Local energies for the spin-1/2 XXZ model on a tree of seven sites

The bonds ⟨ij⟩ are 1–2, 2–3, 3–4, 3–5, 3–6, 6–7. H = Σ J [SᵢˣSⱼˣ + SᵢʸSⱼʸ + Δ SᵢᶻSⱼᶻ], in the sector whose total Sᶻ is N below its maximum. Enclose the lowest eigenvalue E₀ for
  (a) N = 2; J = 4; Δ = 2
  (b) N = 2; J = 4; Δ = 0
  (c) N = 2; J = 8 on 2–3, 3–6 and 4 elsewhere; Δ = 1

Bounds are rounded outwards (lower ones down, upper ones up). Percentages come from the rounded numbers as printed.

(a) Turn sites 1, 3 and 7 by π about z, which reverses the sign of the transverse terms (Marshall). No off-diagonal element is positive, so by Perron–Frobenius some ground state is nonnegative and has every symmetry. Up to the site permutations (4 5) and (1 7)(2 6), the amplitudes (with their weights) are ψ₁ on ↓↓↑↑↑↑↑ (2), ψ₂ on ↓↑↓↑↑↑↑ (2), ψ₃ on ↓↑↑↓↑↑↑ (4), ψ₄ on ↓↑↑↑↑↓↑ (2), ψ₅ on ↓↑↑↑↑↑↓ (1), ψ₆ on ↑↓↓↑↑↑↑ (2), ψ₇ on ↑↓↑↓↑↑↑ (4), ψ₈ on ↑↓↑↑↑↓↑ (1), ψ₉ on ↑↑↓↓↑↑↑ (2), ψ₁₀ on ↑↑↑↓↓↑↑ (1). The weight w counts the configurations that share an amplitude. H is symmetric for the squared norm Σ wψ², and ⟨H⟩ = Σ wψ(Hψ)/Σ wψ². On the amplitudes, H acts as
  (Hψ)₁ = 8ψ₁ − 2ψ₂
  (Hψ)₂ = −2ψ₁ − 8ψ₂ − 4ψ₃ − 2ψ₄ − 2ψ₆
  (Hψ)₃ = −2ψ₂ + 4ψ₃ − 2ψ₇
  (Hψ)₄ = −2ψ₂ − 2ψ₅ − 2ψ₈
  (Hψ)₅ = −4ψ₄ + 4ψ₅
  (Hψ)₆ = −2ψ₂ − 4ψ₆ − 4ψ₇ − 2ψ₈
  (Hψ)₇ = −2ψ₃ − 2ψ₆ − 2ψ₉
  (Hψ)₈ = −4ψ₄ − 4ψ₆ − 4ψ₈
  (Hψ)₉ = −4ψ₇ − 2ψ₁₀
  (Hψ)₁₀ = −4ψ₉ + 4ψ₁₀
The row sums are 6, −18, 0, −6, 0, −12, −6, −12, −6, 0, so E₀ ≥ −18 (Gershgorin).

For any positive ψ, the lowest level is a weighted average of the entry-by-entry ratios Hψ/ψ, as the overlap of ψ with that nonnegative ground state shows. So the least ratio is a lower bound (Barta), while ⟨H⟩ is an upper bound. ψ = (1, 5, 1, 2, 1, 3, 1, 3, 1, 1) gives Hψ = (−2, −56, −8, −18, −4, −32, −10, −32, −6, 0), with ratios of about −2, −11.2, −8, −9, −4, −10.67, −10, −10.67, −6, 0. The least gives E₀ ≥ −56/5 = −11.2, and ⟨H⟩ = (−4 − 560 − 32 − 72 − 4 − 192 − 40 − 96 − 12)/(2 + 50 + 4 + 8 + 1 + 18 + 4 + 9 + 2 + 1) = −92/9 ≤ −10.2222.

ψ = (3, 19, 3, 6, 2, 11, 3, 11, 2, 1) gives Hψ = (−14, −204, −32, −64, −16, −116, −32, −112, −14, −4), with ratios of about −4.67, −10.74, −10.67, −10.67, −8, −10.55, −10.67, −10.18, −7, −4. The least gives E₀ ≥ −204/19 ≥ −10.7369, and ⟨H⟩ = (−84 − 7752 − 384 − 768 − 32 − 2552 − 384 − 1232 − 56 − 4)/(18 + 722 + 36 + 72 + 4 + 242 + 36 + 121 + 8 + 1) = −368/35 ≤ −10.5142.

Hence −10.7369 ≤ E₀ ≤ −10.5142, a gap of 8.9% of the trial energy's depth below the best unsymmetrized configuration (at −8). Numerically (uncertified) E₀ ≈ −10.5596, so the lower bound has 80% of the slack.

(b) Now
  (Hψ)₁ = −2ψ₂
  (Hψ)₂ = −2ψ₁ − 4ψ₃ − 2ψ₄ − 2ψ₆
  (Hψ)₃ = −2ψ₂ − 2ψ₇
  (Hψ)₄ = −2ψ₂ − 2ψ₅ − 2ψ₈
  (Hψ)₅ = −4ψ₄
  (Hψ)₆ = −2ψ₂ − 4ψ₇ − 2ψ₈
  (Hψ)₇ = −2ψ₃ − 2ψ₆ − 2ψ₉
  (Hψ)₈ = −4ψ₄ − 4ψ₆
  (Hψ)₉ = −4ψ₇ − 2ψ₁₀
  (Hψ)₁₀ = −4ψ₉
The row sums are −2, −10, −4, −6, −4, −8, −6, −8, −6, −4, so E₀ ≥ −10.

ψ = (2, 4, 2, 3, 2, 4, 3, 4, 3, 2) gives Hψ = (−8, −26, −14, −20, −12, −28, −18, −28, −16, −12), with ratios of about −4, −6.5, −7, −6.67, −6, −7, −6, −7, −5.33, −6. The least gives E₀ ≥ −7, and ⟨H⟩ = (−32 − 208 − 112 − 120 − 24 − 224 − 216 − 112 − 96 − 24)/(8 + 32 + 16 + 18 + 4 + 32 + 36 + 16 + 18 + 4) = −146/23 ≤ −6.3478.

ψ = (5, 14, 7, 12, 8, 15, 9, 17, 7, 5) gives Hψ = (−28, −92, −46, −78, −48, −98, −58, −108, −46, −28), with ratios of about −5.6, −6.57, −6.57, −6.5, −6, −6.53, −6.44, −6.35, −6.57, −5.6. The least gives E₀ ≥ −46/7 ≥ −6.5715, and ⟨H⟩ = (−280 − 2576 − 1288 − 1872 − 384 − 2940 − 2088 − 1836 − 644 − 140)/(50 + 392 + 196 + 288 + 64 + 450 + 324 + 289 + 98 + 25) = −439/68 ≤ −6.4558.

Hence −6.5715 ≤ E₀ ≤ −6.4558, a gap of 1.8% of the trial energy's depth below the best unsymmetrized configuration (at 0). Numerically E₀ ≈ −6.4617, so the lower bound has 95% of the slack.

(c) Now
  (Hψ)₁ = 4ψ₁ − 4ψ₂
  (Hψ)₂ = −4ψ₁ − 6ψ₂ − 4ψ₃ − 4ψ₄ − 2ψ₆
  (Hψ)₃ = −2ψ₂ + 4ψ₃ − 2ψ₇
  (Hψ)₄ = −4ψ₂ − 2ψ₅ − 2ψ₈
  (Hψ)₅ = −4ψ₄ + 4ψ₅
  (Hψ)₆ = −2ψ₂ − 2ψ₆ − 4ψ₇ − 4ψ₈
  (Hψ)₇ = −2ψ₃ − 2ψ₆ − 4ψ₉
  (Hψ)₈ = −4ψ₄ − 8ψ₆ − 4ψ₈
  (Hψ)₉ = −8ψ₇ − 2ψ₉ − 2ψ₁₀
  (Hψ)₁₀ = −4ψ₉ + 4ψ₁₀
The row sums are 0, −20, 0, −8, 0, −12, −8, −16, −12, 0, so E₀ ≥ −20.

ψ = (2, 5, 1, 3, 1, 4, 2, 6, 2, 1) gives Hψ = (−12, −62, −10, −34, −8, −50, −18, −68, −22, −4), with ratios of about −6, −12.4, −10, −11.33, −8, −12.5, −9, −11.33, −11, −4. The least gives E₀ ≥ −25/2 = −12.5, and ⟨H⟩ = (−48 − 620 − 40 − 204 − 8 − 400 − 144 − 408 − 88 − 4)/(8 + 50 + 4 + 18 + 1 + 32 + 16 + 36 + 8 + 1) = −982/87 ≤ −11.2873.

ψ = (5, 16, 3, 9, 3, 12, 4, 17, 4, 2) gives Hψ = (−44, −188, −28, −104, −24, −140, −46, −200, −44, −8), with ratios of about −8.8, −11.75, −9.33, −11.56, −8, −11.67, −11.5, −11.76, −11, −4. The least gives E₀ ≥ −200/17 ≥ −11.7648, and ⟨H⟩ = (−440 − 6016 − 336 − 1872 − 72 − 3360 − 736 − 3400 − 352 − 16)/(50 + 512 + 36 + 162 + 9 + 288 + 64 + 289 + 32 + 4) = −8300/723 ≤ −11.4799.

Hence −11.7648 ≤ E₀ ≤ −11.4799, a gap of 5.2% of the trial energy's depth below the best unsymmetrized configuration (at −6). Numerically E₀ ≈ −11.5281, so the lower bound has 83% of the slack.